A one-dimensional atom A₂B with contact forces

The real line holds two bosons A of mass 1 and charge −1 and a fixed centre B of charge 6. H = Σpᵢ²/2mᵢ + Σgᵢⱼδ(xᵢ − xⱼ) over three pairs (ħ = 1), with the charges' products g(AA) = 1 and g(AB) = −6. Is A₂B stable, and where is the bottom E of its spectrum?

Decimal bounds, including those on the margin of stability, are rounded outwards (lower ones down, upper ones up). Percentages come from the printed bounds.

A pair of reduced mass μ has the cusp exp(−κ|x|), with κ = −μg: κ(AA) = −1 × 1/2 = −1/2 and κ(AB) = 6 × 1 = 6. So AB is bound at −½ × 6 × 6 = −18.

Share each particle's kinetic energy equally among its attractive pairs (one for A), which then have reduced masses μ(AB) = 1. Dropping the AA repulsion leaves E ≥ −Σμg²/2 = −36.

Barta: E is at least the least Hψ/ψ of any positive ψ. The product ψ of the three cusps cancels every δ, and decays in each gap at the rate a = Σκ of the pairs spanning it. With vᵢ = −∂ᵢ ln ψ/mᵢ, the two orderings up to reflection have
ordering | a | v | Hψ/ψ = −Σ½mv² | probability
AAB | 11/2, 12 | −11/2, −13/2, 0 | −121/8 − 169/8 = −145/4 | 11/23
ABA | 11/2, 11/2 | −11/2, 0, 11/2 | −121/8 − 121/8 = −121/4 | 12/23
The least value, in AAB, proves E ≥ −145/4 = −36.2500. The probabilities go as 1/Πa, halved for ABA with no separate mirror image, and averaging gives E ≤ −3047/92 ≤ −33.1195.

The v need not be a gradient. Squaring ∂ᵢ + mᵢvᵢ proves E ≥ −max Σ½mv² whenever the separation speeds of two neighbours, before and after their exchange, add up to at least −2g: −2 for AA and 12 for AB. The centre B keeps v = 0. The optimum rounds to this, with v reversed and negated in mirror images.
ordering | v | Σ½mv²
AAB | −5.24, −6.24, 0 | 33.1976
ABA | −5.76, 0, 5.76 | 33.1776
In AAB, for instance, AA has 2 × (−1) = −2 and AB has 6.24 + 5.76 = 12 with ABA. Hence E ≥ −33.1976.

For an upper bound, let the rate in a gap depend freely on the two groups that it separates: a = 5.6 for A–AB and 11.8 for B–A₂.
ordering | probability | v | Σ½mv² | contacts Σga
AAB | 0.4870 | −5.6, −6.2, 0 | 34.90 | 5.6 − 70.8 = −65.2
ABA | 0.5130 | −5.6, 0, 5.6 | 31.36 | −33.6 − 33.6 = −67.2
The unrounded entries give E ≤ −33.1422, and sums of 3, 8 and 24 such functions, with identical particles told apart and then symmetrized, give −33.1558, −33.1594 and −33.1603 (0.60 s).

Against E ≤ −33.1603, relative gaps are 8.6% for shared kinetic energy, 9.3% for Barta and 0.083% for the unrounded v, whose bound is −33.1877 (7 ms). Dropping the AA repulsion lowers that to −36.000. Uncertified, the optimum's multipliers (and the trial state) give probability 0.499 (0.508) to ABA and 0.501 (0.492) to AAB, while ⟨δ⟩ is 2.62 (2.68) for AA and 5.75 (5.75) for AB.

Thresholds are −18 for A + AB and 0 for B + A₂. So A₂B is stable, by at least 15.1603 and at most 15.1877, against A + AB.